Degenerate orbitals and ferromagnetism on a trigonal bipyramid

N electrons have the one-particle Hamiltonian T for each spin, and a repulsion U > 0 on every site. Find the lowest eigenvalue E₀ and all ground states for
  (a) T = (3c₁†c₂ + c₁†c₃ + 5c₁†c₄ + 2c₁†c₅ + c₂†c₃ + 3c₂†c₄ + c₂†c₅ + c₃†c₄ + 2c₄†c₅ + h.c.) − 3c₂†c₂ − 4c₃†c₃ − 4c₅†c₅; N = 3
  (b) T = (3c₁†c₂ + 2c₁†c₃ + 4c₁†c₄ + c₁†c₅ + c₂†c₃ + 3c₂†c₄ + c₂†c₅ + c₃†c₄ + 2c₄†c₅ + h.c.) − 3c₂†c₂ − 4c₃†c₃ − 4c₅†c₅; N = 3
  (c) T = (2c₁†c₂ + c₁†c₃ + 2c₁†c₄ + c₁†c₅ + c₂†c₃ + 2c₂†c₄ + c₂†c₅ + c₃†c₄ + c₄†c₅ + h.c.) − c₃†c₃ − c₅†c₅; N = 3
  (d) T = (5c₁†c₂ + c₁†c₃ + 3c₁†c₄ + 2c₁†c₅ + c₂†c₃ + 3c₂†c₄ + 2c₂†c₅ + c₃†c₄ + c₄†c₅ + h.c.) − 4c₃†c₃ − 3c₄†c₄ − 4c₅†c₅; N = 3

(a) With b = c₁ + c₂ + c₃ + c₄, 2c₁ + c₂ + 2c₄ + c₅, Σ b†b has T's hoppings and the diagonal (5, 2, 1, 5, 1). So T = Σ b†b − 5Σ c†c, and as the squares and the repulsion are nonnegative, E₀ ≥ −5N = −15. Equality requires that no site is doubly occupied, and that all electrons are in orbitals that every b annihilates. These are spanned by
  φ₁ = (1, −2, 1, 0, 0)
  φ₂ = (−1, 0, 0, 1, 0)
  φ₃ = (−1, 1, 0, 0, 1)
Filling each with spin up reaches the bound. Sites 3, 4 and 5 belong to one orbital each, so in a ground state each orbital has just one electron. Where two orbitals overlap, avoiding double occupancy then makes their spins symmetric (Mielke and Tasaki). Some of the overlaps link φ₁ and φ₂ at site 1; φ₁ and φ₃ at site 1, so the ground states are one multiplet of spin 3/2, at E₀ = −15.

(b) With b = 2c₁ + c₂ + c₃ + c₄, c₁ + c₂ + 2c₄ + c₅, Σ b†b has T's hoppings and the diagonal (5, 2, 1, 5, 1). So T = Σ b†b − 5Σ c†c, and E₀ ≥ −5N = −15. The null orbitals are
  φ₁ = (−1, 1, 1, 0, 0)
  φ₂ = (1, −3, 0, 1, 0)
  φ₃ = (1, −2, 0, 0, 1)
Sites 3, 4 and 5 belong to one orbital each. Some of the overlaps link φ₁ and φ₂ at site 1; φ₁ and φ₃ at site 1, so the ground states are one multiplet of spin 3/2, at E₀ = −15.

(c) With b = c₁ + c₂ + c₃ + c₄, c₁ + c₂ + c₄ + c₅, Σ b†b has T's hoppings and the diagonal (2, 2, 1, 2, 1). So T = Σ b†b − 2Σ c†c, and E₀ ≥ −2N = −6. The null orbitals are
  φ₁ = (−1, 1, 0, 0, 0)
  φ₂ = (−1, 0, 0, 1, 0)
  φ₃ = (−1, 0, 1, 0, 1)
Sites 2, 4 and 5 belong to one orbital each. Some of the overlaps link φ₁ and φ₂ at site 1; φ₁ and φ₃ at site 1, so the ground states are one multiplet of spin 3/2, at E₀ = −6.

(d) With b = c₁ + c₂ + c₃ + c₄, 2c₁ + 2c₂ + c₄ + c₅, Σ b†b has T's hoppings and the diagonal (5, 5, 1, 2, 1). So T = Σ b†b − 5Σ c†c, and E₀ ≥ −5N = −15. The null orbitals are
  φ₁ = (−1, 1, 0, 0, 0)
  φ₂ = (−1, 0, −1, 2, 0)
  φ₃ = (−1, 0, 1, 0, 2)
Sites 2, 4 and 5 belong to one orbital each. Some of the overlaps link φ₁ and φ₂ at site 1; φ₁ and φ₃ at site 1, so the ground states are one multiplet of spin 3/2, at E₀ = −15.